A one-dimensional cluster A₂B₂C with contact forces

The real line holds two bosons A of mass 1, two bosons B of mass 9 and a fixed centre C. H = Σpᵢ²/2mᵢ + Σgᵢⱼδ(xᵢ − xⱼ) over ten pairs (ħ = 1), where g(AA) = −4, g(AB) = −1, g(AC) = −1, g(BB) = −2 and g(BC) = −1. Is A₂B₂C stable, and where is the bottom E of its spectrum?

Decimal bounds, including those on the margin of stability, are rounded outwards (lower ones down, upper ones up). Percentages come from the printed bounds.

A pair of reduced mass μ has the cusp exp(−κ|x|), with κ = −μg: κ(AA) = 4 × 1/2 = 2, κ(AB) = 1 × 9/10 = 9/10, κ(AC) = 1 × 1 = 1, κ(BB) = 2 × 9/2 = 9 and κ(BC) = 1 × 9 = 9. So A₂ is bound at −½ × 2 × 4 = −4, AB is bound at −½ × 9/10 × 1 = −9/20, AC is bound at −½ × 1 × 1 = −1/2, B₂ is bound at −½ × 9 × 2 = −9 and BC is bound at −½ × 9 × 1 = −9/2.

Share each particle's kinetic energy equally among its attractive pairs (four for A, four for B), which then have reduced masses μ(AA) = 2, μ(AB) = 18/5, μ(AC) = 4, μ(BB) = 18 and μ(BC) = 36. That gives E ≥ −Σμg²/2 = −496/5 = −99.2000.

Barta: E is at least the least Hψ/ψ of any positive ψ. The product ψ of the ten cusps cancels every δ, and decays in each gap at the rate a = Σκ of the pairs spanning it. With vᵢ = −∂ᵢ ln ψ/mᵢ, the 16 orderings up to reflection have
ordering | a | v | Hψ/ψ = −Σ½mv² | probability, rounded to sum to 1
AABBC | 24/5, 28/5, 109/5, 20 | −24/5, −4/5, −9/5, 1/5, 0 | −133/5 | 0.1609
AABCB | 24/5, 28/5, 109/5, 99/5 | −24/5, −4/5, −9/5, 0, 11/5 | −241/5 | 0.1625
AACBB | 24/5, 28/5, 108/5, 99/5 | −24/5, −4/5, 0, 1/5, 11/5 | −169/5 | 0.1640
ABABC | 24/5, 114/5, 109/5, 20 | −24/5, −2, 1, 1/5, 0 | −151/5 | 0.0395
ABACB | 24/5, 114/5, 109/5, 99/5 | −24/5, −2, 1, 0, 11/5 | −259/5 | 0.0399
ABBAC | 24/5, 114/5, 114/5, 20 | −24/5, −2, 0, 14/5, 0 | −836/25 | 0.0378
ABBCA | 24/5, 114/5, 114/5, 24/5 | −24/5, −2, 0, 0, 24/5 | −1026/25 | 0.1574
ABCAB | 24/5, 114/5, 114/5, 99/5 | −24/5, −2, 0, 3, 11/5 | −279/5 | 0.0382
ABCBA | 24/5, 114/5, 114/5, 24/5 | −24/5, −2, 0, 2, 24/5 | −1476/25 | 0.0787
ACABB | 24/5, 114/5, 108/5, 99/5 | −24/5, 0, 6/5, 1/5, 11/5 | −171/5 | 0.0403
ACBAB | 24/5, 114/5, 114/5, 99/5 | −24/5, 0, 0, 3, 11/5 | −189/5 | 0.0382
BAABC | 99/5, 114/5, 109/5, 20 | −11/5, −3, 1, 1/5, 0 | −674/25 | 0.0096
BAACB | 99/5, 114/5, 109/5, 99/5 | −11/5, −3, 1, 0, 11/5 | −1214/25 | 0.0097
BABAC | 99/5, 114/5, 114/5, 20 | −11/5, −3, 0, 14/5, 0 | −151/5 | 0.0091
BACAB | 99/5, 114/5, 114/5, 99/5 | −11/5, −3, 0, 3, 11/5 | −1314/25 | 0.0046
BBAAC | 99/5, 108/5, 114/5, 20 | −11/5, −1/5, −6/5, 14/5, 0 | −133/5 | 0.0096
The least value, in ABCBA, proves E ≥ −1476/25 = −59.0400. The probabilities go as 1/Πa, halved for ABCBA and BACAB with no separate mirror image, and averaging with their unrounded values gives E ≤ −39.7402.

The v need not be a gradient. Squaring ∂ᵢ + mᵢvᵢ proves E ≥ −max Σ½mv² whenever the separation speeds of two neighbours, before and after their exchange, add up to at least −2g: 8 for AA, 2 for AB, 2 for AC, 4 for BB and 2 for BC. The centre C keeps v = 0. The optimum rounds to this, with v reversed and negated in mirror images.
ordering | v | Σ½mv²
AABBC | −5.89, −1.89, −2.21, −0.21, 0 | 41.309
AABCB | −5.41, −1.41, −1.59, 0, 1.79 | 41.423
AACBB | −5.23, −1.23, 0, 0.41, 2.41 | 41.3258
ABABC | −5.35, −2.43, −0.11, −0.31, 0 | 41.3218
ABACB | −4.86, −1.93, 0.25, 0, 1.69 | 41.45555
ABBAC | −5.1, −2.4, −0.4, 1.8, 0 | 41.265
ABBCA | −4.44, −2.3, −0.3, 0, 3.8 | 41.2868
ABCAB | −4.38, −1.55, 0, 2.25, 2.02 | 41.2965
ABCBA | −3.93, −1.7, 0, 1.7, 3.93 | 41.4549
ACABB | −4.35, 0, 0.77, 0.58, 2.58 | 41.2253
ACBAB | −4.22, 0, 0.45, 2.64, 2.5 | 41.42525
BAABC | −2.74, −3.66, 0.34, −0.37, 0 | 41.15585
BAACB | −2.31, −3.24, 0.76, 0, 1.63 | 41.5061
BABAC | −2.67, −3.37, −0.49, 2.22, 0 | 41.30315
BACAB | −1.93, −2.76, 0, 2.76, 1.93 | 41.1417
BBAAC | −2.77, −0.77, −1.65, 2.35, 0 | 41.3186
In ABBCA, for instance, AB has 2.14 − 0.14 = 2 with BABCA, BB has 2 × 2 = 4, BC has 0.3 + 1.7 = 2 with ABCBA and CA has 3.8 − 1.8 = 2 with ABBAC. Hence E ≥ −41.5061.

For an upper bound, let the rate in a gap depend freely on the two groups that it separates: a = 4.7 for A–AB₂C, 19.7 for B–A₂BC, 24 for C–A₂B₂, 6.1 for A₂–B₂C, 22.5 for AB–ABC, 25.6 for AC–AB₂, 24.3 for B₂–A₂C and 22.4 for BC–A₂B.
ordering | probability, rounded to sum to 1 | v | Σ½mv² | contacts Σga
AABBC | 0.1378 | −4.7, −1.4, −163/90, −8/45, 0 | 26.93 | −18.8 − 6.1 − 44.8 − 24 = −93.7
AABCB | 0.1679 | −4.7, −1.4, −163/90, 0, 197/90 | 48.35 | −18.8 − 6.1 − 22.4 − 19.7 = −67
AACBB | 0.1547 | −4.7, −1.4, 0, 23/45, 197/90 | 34.76 | −18.8 − 6.1 − 24.3 − 39.4 = −88.6
ABABC | 0.0374 | −4.7, −89/45, 0.1, −8/45, 0 | 28.79 | −4.7 − 22.5 − 22.4 − 24 = −73.6
ABACB | 0.0455 | −4.7, −89/45, 0.1, 0, 197/90 | 50.21 | −4.7 − 22.5 − 22.4 − 19.7 = −69.3
ABBAC | 0.0327 | −4.7, −89/45, −31/90, 1.6, 0 | 30.46 | −4.7 − 45 − 25.6 − 24 = −99.3
ABBCA | 0.1669 | −4.7, −89/45, −31/90, 0, 4.7 | 40.23 | −4.7 − 45 − 25.6 − 4.7 = −80
ABCAB | 0.0453 | −4.7, −89/45, 0, 2.8, 197/90 | 54.13 | −4.7 − 22.5 − 22.5 − 19.7 = −69.4
ABCBA | 0.0949 | −4.7, −89/45, 0, 89/45, 4.7 | 57.29 | −4.7 − 22.5 − 22.5 − 4.7 = −54.4
ACABB | 0.0369 | −4.7, 0, 1.3, 23/45, 197/90 | 34.63 | −4.7 − 25.6 − 24.3 − 39.4 = −94
ACBAB | 0.0398 | −4.7, 0, 31/90, 2.8, 197/90 | 37.06 | −4.7 − 25.6 − 22.5 − 19.7 = −72.5
BAABC | 0.0089 | −197/90, −2.8, 0.1, −8/45, 0 | 25.63 | −19.7 − 90 − 22.4 − 24 = −156.1
BAACB | 0.0109 | −197/90, −2.8, 0.1, 0, 197/90 | 47.05 | −19.7 − 90 − 22.4 − 19.7 = −151.8
BABAC | 0.0078 | −197/90, −2.8, −31/90, 1.6, 0 | 27.29 | −19.7 − 22.5 − 25.6 − 24 = −91.8
BACAB | 0.0054 | −197/90, −2.8, 0, 2.8, 197/90 | 50.96 | −19.7 − 22.5 − 22.5 − 19.7 = −84.4
BBAAC | 0.0072 | −197/90, −23/45, −1.3, 1.6, 0 | 24.86 | −39.4 − 24.3 − 102.4 − 24 = −190.1
The unrounded entries give E ≤ −40.2885, and sums of 3, 8 and 24 such functions, with identical particles told apart and then symmetrized, give −40.4121, −40.5671 and −40.7844 (2.5 s).

Against E ≤ −40.7844, relative gaps are 143% for shared kinetic energy, 45% for Barta and 1.4% for the unrounded v, whose bound is −41.3551 (20 ms). Uncertified, the optimum's multipliers (and the trial state) give probability 0.184 (0.177) to ABBCA, 0.175 (0.171) to AABCB and 0.145 (0.150) to AACBB, the trial state's three likeliest orderings, while ⟨δ⟩ is 2.89 (2.83) for AA, 3.27 (3.23) for AB, 3.40 (3.36) for AC, 11.93 (11.75) for BB and 13.70 (13.61) for BC.

The same bound on the fragments gives thresholds of at least −29.0001 for A₂ + B₂C, at least −28.9464 for A + AB₂C, at least −19.0851 for C + A₂B₂, at least −15.2500 for B₂ + A₂C, at least −14.9024 for B + A₂BC, at least −11.2251 for AC + AB₂, at least −10.4783 for BC + A₂B and at least −6.7585 for AB + ABC. So A₂B₂C is stable, by at least 11.7843, or about 29% of |E|.